Magnetization steps of spins 3/2 on a sawtooth chain of 5 triangles

All 11 sites have spin s = 3/2. H = Σ J Sᵢ·Sⱼ over 15 bonds:
J = 2 on 1–2, 2–3, 3–4, 4–5, 5–6, 6–7, 7–8, 8–9, 9–10, 10–11
J = 1 on 1–3, 3–5, 5–7, 7–9, 9–11
Bound the lowest energy E(S) of each total spin. With M the total Sᶻ, which M are provably the ground state's in H − hM?

Bounds on E(S) are rounded outwards (lower ones down, upper ones up). Gaps, steps and percentages come from the printed numbers.

The polarized state has E(33/2) = 10×4.5 + 5×2.25 = 56.25. A magnon Σ uᵢS⁻ᵢ lowers this by ε if εuᵢ = Σⱼ J sⱼ(uᵢ − uⱼ). Here Σⱼ J sⱼ is 4.5 on {1,11}, 6 on {2,4,6,8,10} and 9 on {3,5,7,9}, which leads to ε(ε − 12)⁴(ε³ − 12ε² + (135/4)ε − 27/2)(ε³ − 15ε² + (261/4)ε − 297/4) = 0. The largest ε is 12 (4-fold). With each spin split into 2s spins 1/2, magnons are bosons whose hard cores and SᶻSᶻ repulsion (J > 0) only raise the energy, so E(33/2 − k) ≥ 56.25 − 12k, and ε is the saturation field. A mode with this ε has u = 1 on {2,4} and −2 on {3}, and 0 elsewhere. Another lives on {6,7,8}. No bond joins these sets, so the bound is attained for k ≤ 2, and M jumps by at least 2 at h = 12.

For S = 7/2, split H − 2M into solvable pieces, whose minima add up to a lower bound. S(A) sums the spins on the sites A, and a ⊗ b → c gives the sizes of two spins and of their sum. M′ is a piece's own M:
  S₁·S₂ − M′ is least at 3/2 ⊗ 3/2 → 0: −3.75 − 1×0 = −3.75; likewise S₁₀·S₁₁
  S₃·S(2,4) is least at 3/2 ⊗ 3 → 3/2: −6; likewise S₉·S(8,10)
  S₅·S(4,6) − M′ is least at 3/2 ⊗ 3 → 3/2: −6 − 1×(3/2) = −7.5; likewise S₇·S(6,8)
  0.5 S(1,2,3)² − M′ is least at spin 1/2: 0.5×0.75 − 1×(1/2) = −0.125; likewise S(9,10,11)²
  0.5 S(3,4,5)² − M′ is least at spin 1/2: 0.5×0.75 − 1×(1/2) = −0.125; likewise S(7,8,9)²
  0.5 S(5,6,7)² is least at spin 1/2: 0.5×0.75 = 0.375
Bonds in several pieces get their full J: 2×1 = 2 on 1–2, 2–3, 3–4, 4–5, 5–6 (and bonds equivalent by symmetry). The pieces' fields total 2×1 = 2 on every site. Subtract the squares' s(s+1) terms, 28.125. The sum is −2×3.75 − 2×6 − 2×7.5 − 2×0.125 − 2×0.125 + 0.375 − 28.125 = −62.75, so at M = S, E(S) ≥ −62.75 + 2S.

A moment bound minimizes ⟨H⟩ requiring only ⟨O†O⟩ ≥ 0 for spin polynomials O of a given degree, and that S² acts as S(S+1) in the moments used. From degree 2 it also uses two facts about a sector's lowest state: ⟨[H, Sᵢ·Sⱼ×Sₖ]⟩ = 0, and ⟨[O, [H, O]]⟩ ≥ 0 for O = Σ c Sᵢ·Sⱼ. At S = 7/2 the sizes are 30 (<0.1 s) and 820 (1 s) moments. Certified bounds on E(S), with the pieces retuned for each S:
S | multiplets | magnons ≥ | pieces ≥ | degree 1 ≥ | degree 2 ≥ | trial ≤
31/2 | 10 | 44.250 | 42.750 | 22.777 | 43.518 | 44.250
29/2 | 55 | 32.250 | 29.250 | 11.932 | 31.620 | 32.250
27/2 | 220 | 20.250 | 16.451 | 1.898 | 20.538 | 21.008
25/2 | 704 | 8.250 | 5.250 | −7.317 | 10.271 | 11.098
23/2 | 1892 | −3.750 | −5.084 | −15.689 | 0.820 | 1.656
21/2 | 4400 | −15.750 | −15.084 | −23.162 | −7.814 | −7.086
19/2 | 9020 | −27.750 | −24.250 | −29.597 | −15.625 | −14.656
17/2 | 16,500 | −39.750 | −31.750 | −35.054 | −22.607 | −21.713
15/2 | 27,148 | −51.750 | −39.250 | −39.911 | −28.724 | −27.920
13/2 | 40,348 | −63.750 | −45.000 | −44.197 | −33.928 | −32.889
11/2 | 54,220 | −75.750 | −49.358 | −47.911 | −38.409 | −37.225
9/2 | 65,680 | −87.750 | −52.750 | −51.054 | −42.205 | −41.099
7/2 | 71,060 | −99.750 | −55.625 | −53.556 | −45.267 | −44.342
5/2 | 67,232 | −111.750 | −56.250 | −55.297 | −47.485 | −46.856
3/2 | 52,844 | −123.750 | −56.250 | −56.251 | −48.741 | −48.245
1/2 | 29,150 | −135.750 | −56.250 | −56.235 | −48.795 | −48.175

Relative to the spectrum's width, about 56.25 + 48.245 = 104.495, the worst gaps to the trial energies are 84% for magnons (at S = 1/2), 12% for pieces (at S = 11/2), 21% for degree 1 (at S = 31/2) and 1.1% for degree 2 (at S = 11/2).

M = S is lowest wherever its trial energy − hS is below the lower bound − hS′ of every other spin S′. That proves these steps below saturation:
  M = 3/2 between h = −48.245 + 48.795 = 0.55 and −47.485 + 48.245 = 0.76
  M = 27/2 between h = 21.008 − 10.271 = 10.737 and 32.25 − 21.008 = 11.242
  M = 29/2 between h = 32.25 − 20.538 = 11.712 and 44.25 − 32.25 = 12
The widest of these, at 9/11 of the full M, spans 4.2% of the saturation field. The table leaves M = 1/2, 5/2, 7/2, 9/2, 11/2, 13/2, 15/2, 17/2, 19/2, 21/2, 23/2 and 25/2 undecided.